Ground-state bootstrap of coupled anharmonic modes

On the whole of ℝ³, with ħ = 1, H = ½(p_x² + p_y² + p_z²) + V and
  V = x² + x⁴ + 2y² + 0.1y⁴ + z⁴ − 2x²z² − 0.25xy² + 0.5yz.
Bound the ground energy E₀ on both sides.

Bounds, including derived ones, are rounded outwards (lower ones down, upper ones up). Widths, growth factors and percentages come from the printed numbers.

The ground state is invariant under (y, z) → (−y, −z). The partial derivatives of V are
  V_x = 4x³ − 4xz² − 0.25y² + 2x
  V_y = 0.4y³ − 0.5xy + 4y + 0.5z
  V_z = −4x²z + 4z³ + 0.5y
Stationarity, ⟨[H, O]⟩ = 0, gives
  O = xp_x: ⟨p_x²⟩ = 4⟨x⁴⟩ − 4⟨x²z²⟩ − 0.25⟨xy²⟩ + 2⟨x²⟩
  O = yp_y: ⟨p_y²⟩ = 0.4⟨y⁴⟩ − 0.5⟨xy²⟩ + 4⟨y²⟩ + 0.5⟨yz⟩
  O = zp_z: ⟨p_z²⟩ = −4⟨x²z²⟩ + 4⟨z⁴⟩ + 0.5⟨yz⟩
  O = p_x: 4⟨x³⟩ − 4⟨xz²⟩ − 0.25⟨y²⟩ + 2⟨x⟩ = 0
  O = yp_z − zp_y: −4⟨x²yz⟩ − 0.4⟨y³z⟩ + 4⟨yz³⟩ + 0.5⟨xyz⟩ + 0.5⟨y²⟩ − 4⟨yz⟩ − 0.5⟨z²⟩ = 0
So E₀ = ⟨ε⟩, with ε = 3x⁴ − 6x²z² + 0.3y⁴ + 3z⁴ − 0.625xy² + 2x² + 4y² + yz.

Every state has ⟨O†O⟩ ≥ 0, and the ground state also has ⟨O†[H, O]⟩ ≥ 0, as O cannot lower its energy. For O = ∂_x + W, with a polynomial W, these are ⟨P⟩ ≥ 0 and ⟨N⟩ ≥ 0, where
  P = xV_x + W² − W_x, N = ½V_xx − 2WV_x + 0.5|∇W|², and likewise in the other variables.

From below:
  O = ∂_x + 1.1x − 0.2y²: P₁ = 4x⁴ − 4x²z² + 0.04y⁴ − 0.69xy² + 3.21x² − 1.1
  O = ∂_y + 2y + 0.2z: P₂ = 0.4y⁴ − 0.5xy² + 8y² + 1.3yz + 0.04z² − 2
  O = ∂_z + 0.2y + 0.8z: P₃ = −4x²z² + 4z⁴ + 0.04y² + 0.82yz + 0.64z² − 0.8
  ε − 0.5P₁ − 0.5P₂ − 0.5P₃ = x⁴ − 2x²z² + 0.08y⁴ + z⁴ − 0.03xy² + 0.395x² − 0.02y² − 0.06yz − 0.34z² + 1.95
This equals 1.89 + Σ vᵀGv, where the positive pivots of G's Gaussian elimination show that it is a sum of squares:
  v = (y², x² − z², x, 1), G = [0.08, 0, −0.015, −0.0255; 0, 1, 0, 0.19; −0.015, 0, 0.015, 0; −0.0255, 0.19, 0, 0.06], pivots ≈ 0.080, 1.0, 0.012, 0.014
  v = (z, y), G = [0.04, −0.03; −0.03, 0.031], pivots ≈ 0.040, 0.0085
Hence E₀ ≥ 1.89.

Give weight 1 to x, y and z and weight 2 to each momentum. Both conditions, for all O up to a total weight, and stationarity, for products of two such O, form a semidefinite program in the moments. Its least and greatest ⟨H⟩ bound E₀, and its duals are checked exactly. The width between the bounds is relative to the zero-point energy, E₀ − min V ≈ 2.44.

constraints | free moments | lower | upper | width | seconds
⟨V⟩ with position moments only | 18 | −0.0003 | none | — | 0.1
weight 2, without ⟨O†[H, O]⟩ ≥ 0 | 16 | 1.95 | none | — | 0.2
weight 2 (13 operators) | 22 | 1.95 | 6.25 | 1.8 | 0.3
weight 3 (32 operators) | 65 | 2.4315 | 2.516 | 0.035 | 1
weight 4 (71 operators) | 132 | 2.43835 | 2.4404 | 8.4×10⁻⁴ | 13
weight 5 (140 operators) | 271 | 2.43854012 | 2.4385457 | 2.3×10⁻⁶ | 160

Trial states give E₀ ≤ 2.460 (Hartree product) and E₀ ≤ 2.43854083 (24 oscillator states a variable). The bootstrap's upper bound passes the first at weight 4.

With constraints left out at weight 3, each bound's distance from the opposite end of the best interval, [2.43854012, 2.43854083], grows by the factor in brackets:

restriction | lower | upper
momenta appear in no product | 2.372 (×9.5) | 5.33 (×37)
no O above weight 2 mixes three variables | 2.4315 (×1.0) | 2.516 (×1.0)
⟨O†[H, O]⟩ ≥ 0 only to weight 2, stationarity kept | 1.95 (×69) | 6.25 (×49)
no O of weight 3 acts on x | 1.96 (×68) | 6.20 (×49)

The same constraints bound other means. The further columns are uncertified.

mean of | certified at weight 3 | a loose optimum at weight 2, without ⟨O†[H, O]⟩ ≥ 0 | Hartree product state
x | [0.0001, 0.038] | 0.013 | 0.017
x² | [0.261, 0.287] | 0.44 | 0.27
y² | [0.2434, 0.2448] | 0.25 | 0.24
z² | [0.314, 0.372] | 0.62 | 0.33
x²y² | [0.063, 0.076] | not fixed | 0.064
yz | [−0.0282, −0.0207] | −0.054 | 0 within 10⁻⁴
x²z² | [0.102, 0.170] | not fixed | 0.088
x⁴ | [0.205, 0.272] | not fixed | 0.19
p_x² | [0.928, 0.994] | 0.57 | 0.96

The covariance of x² and y² is in [−0.008, 0.013], which leaves its sign open. A Gaussian with variances 0.26, 0.24 and 0.31, centred at (0.02, 0, 0), gives E₀ ≤ 2.4916, above the best upper bound by 2.2% of the zero-point energy. The harmonic approximation min V + ½Σω, with min V ≈ −0.00024 and ω ≈ 0.35, 1.39, 2.02, gives 1.87976, which is provably too low.